Rotating before bounding: a compass model on an open chain of five sites

Each site has a spin ½ with Pauli matrices X, Y, Z, and a string is a product of these. Enclose the lowest eigenvalue E₀ of
  (a) H = −X₁X₂ − 2Z₂Z₃ − 2X₃X₄ − Z₄Z₅
  (b) H = X₁X₂ + 3Z₂Z₃ + 3Y₃Y₄ + X₄X₅

Bounds, including intermediate ones, are rounded outwards (lower ones down, upper ones up). Percentages come from the rounded numbers as printed.

(a) A sum Σ aP of mutually anticommuting strings squares to Σ a², so it is at least −√(Σ a²). Splitting the terms into such groups,
  −X₁X₂ − 2Z₂Z₃ ≥ −√(1 + 4) = −√5
  −2X₃X₄ − Z₄Z₅ ≥ −√(4 + 1) = −√5
and E₀ ≥ −2√5 ≥ −4.4722.

A unitary U = exp(iθG/2) keeps the spectrum but changes this bound, so G and θ can be chosen to improve it. A string P that anticommutes with G becomes U†PU = cP + i·sPG, where c = cos θ and s = sin θ. G = Z₂Y₃X₄ with c = 0.6, s = −0.8 sends
  −X₁X₂ → −0.6X₁X₂ + 0.8X₁Y₂Y₃X₄, −2Z₂Z₃ → −1.2Z₂Z₃ + 1.6X₃X₄, −2X₃X₄ → −1.2X₃X₄ − 1.6Z₂Z₃, −Z₄Z₅ → −0.6Z₄Z₅ − 0.8Z₂Y₃Y₄Z₅
and gives H′ = −0.6X₁X₂ + 0.8X₁Y₂Y₃X₄ − 2.8Z₂Z₃ + 0.4X₃X₄ − 0.6Z₄Z₅ − 0.8Z₂Y₃Y₄Z₅.

Grouping again,
  −0.6X₁X₂ − 2.8Z₂Z₃ − 0.8Z₂Y₃Y₄Z₅ ≥ −2.974
  0.4X₃X₄ + 0.8X₁Y₂Y₃X₄ − 0.6Z₄Z₅ ≥ −1.078
so E₀ ≥ −4.052.

For an upper bound, use the original H and take these blocks side by side (unnormalized, with Z = 1 on ↑):
  |↑⟩ + |↓⟩ on site 1, with ⟨X₁⟩ = 1
  |↑↑↑⟩ + |↑↓↓⟩ + |↓↑↑⟩ + 3|↓↓↓⟩ on sites 2, 3 and 4, with ⟨X₂⟩ = ⟨Z₂Z₃⟩ = ⟨X₃X₄⟩ = 2/3, ⟨Z₄⟩ = −2/3
  |↓⟩ on site 5, with ⟨Z₅⟩ = −1
A term's mean is the product of its parts' means in the blocks. This gives ⟨H⟩ = −2/3 − 2·(2/3) − 2·(2/3) − (−2/3)·(−1) = −4.

Hence −4.052 ≤ E₀ ≤ −4, a gap of 1.3% of the trial energy's depth below the spectrum's mean (at 0). Numerically (uncertified) E₀ ≈ −4.0000, so the lower bound has all of the slack.

(b) Grouping the terms,
  3Z₂Z₃ + 3Y₃Y₄ ≥ −√(9 + 9) = −3√2
  X₁X₂ + X₄X₅ ≥ −2 (term by term)
and E₀ ≥ −2 − 3√2 ≥ −6.2427.

G = Z₂X₃Y₄ with c = 0.6, s = −0.8 sends
  X₁X₂ → 0.6X₁X₂ − 0.8X₁Y₂X₃Y₄, 3Z₂Z₃ → 1.8Z₂Z₃ + 2.4Y₃Y₄, 3Y₃Y₄ → 1.8Y₃Y₄ − 2.4Z₂Z₃, X₄X₅ → 0.6X₄X₅ + 0.8Z₂X₃Z₄X₅
and gives H′ = 0.6X₁X₂ − 0.8X₁Y₂X₃Y₄ − 0.6Z₂Z₃ + 4.2Y₃Y₄ + 0.6X₄X₅ + 0.8Z₂X₃Z₄X₅.

Grouping again,
  0.6X₁X₂ − 0.6Z₂Z₃ + 0.8Z₂X₃Z₄X₅ ≥ −1.167
  −0.8X₁Y₂X₃Y₄ + 4.2Y₃Y₄ + 0.6X₄X₅ ≥ −4.318
so E₀ ≥ −5.485.

For an upper bound, use the original H and take these blocks side by side:
  |↑⟩ − |↓⟩ on site 1, with ⟨X₁⟩ = −1
  |↑↑↑⟩ − 3|↑↑↓⟩ + 7|↑↓↑⟩ + 4|↑↓↓⟩ − 2|↓↑↑⟩ − 6|↓↑↓⟩ + 3|↓↓↑⟩ on sites 2, 3 and 4, with ⟨X₂⟩ = ⟨X₄⟩ = 37/62, ⟨Z₂Z₃⟩ = ⟨Y₃Y₄⟩ = −43/62
  |↑⟩ − |↓⟩ on site 5, with ⟨X₅⟩ = −1
This gives ⟨H⟩ = (−1)·(37/62) + 3·(−43/62) + 3·(−43/62) + (37/62)·(−1) = −166/31 ≤ −5.3548.

Hence −5.485 ≤ E₀ ≤ −5.3548, a gap of 2.4% of the trial energy's depth below the spectrum's mean (at 0). Numerically E₀ ≈ −5.3589, so the lower bound has 97% of the slack.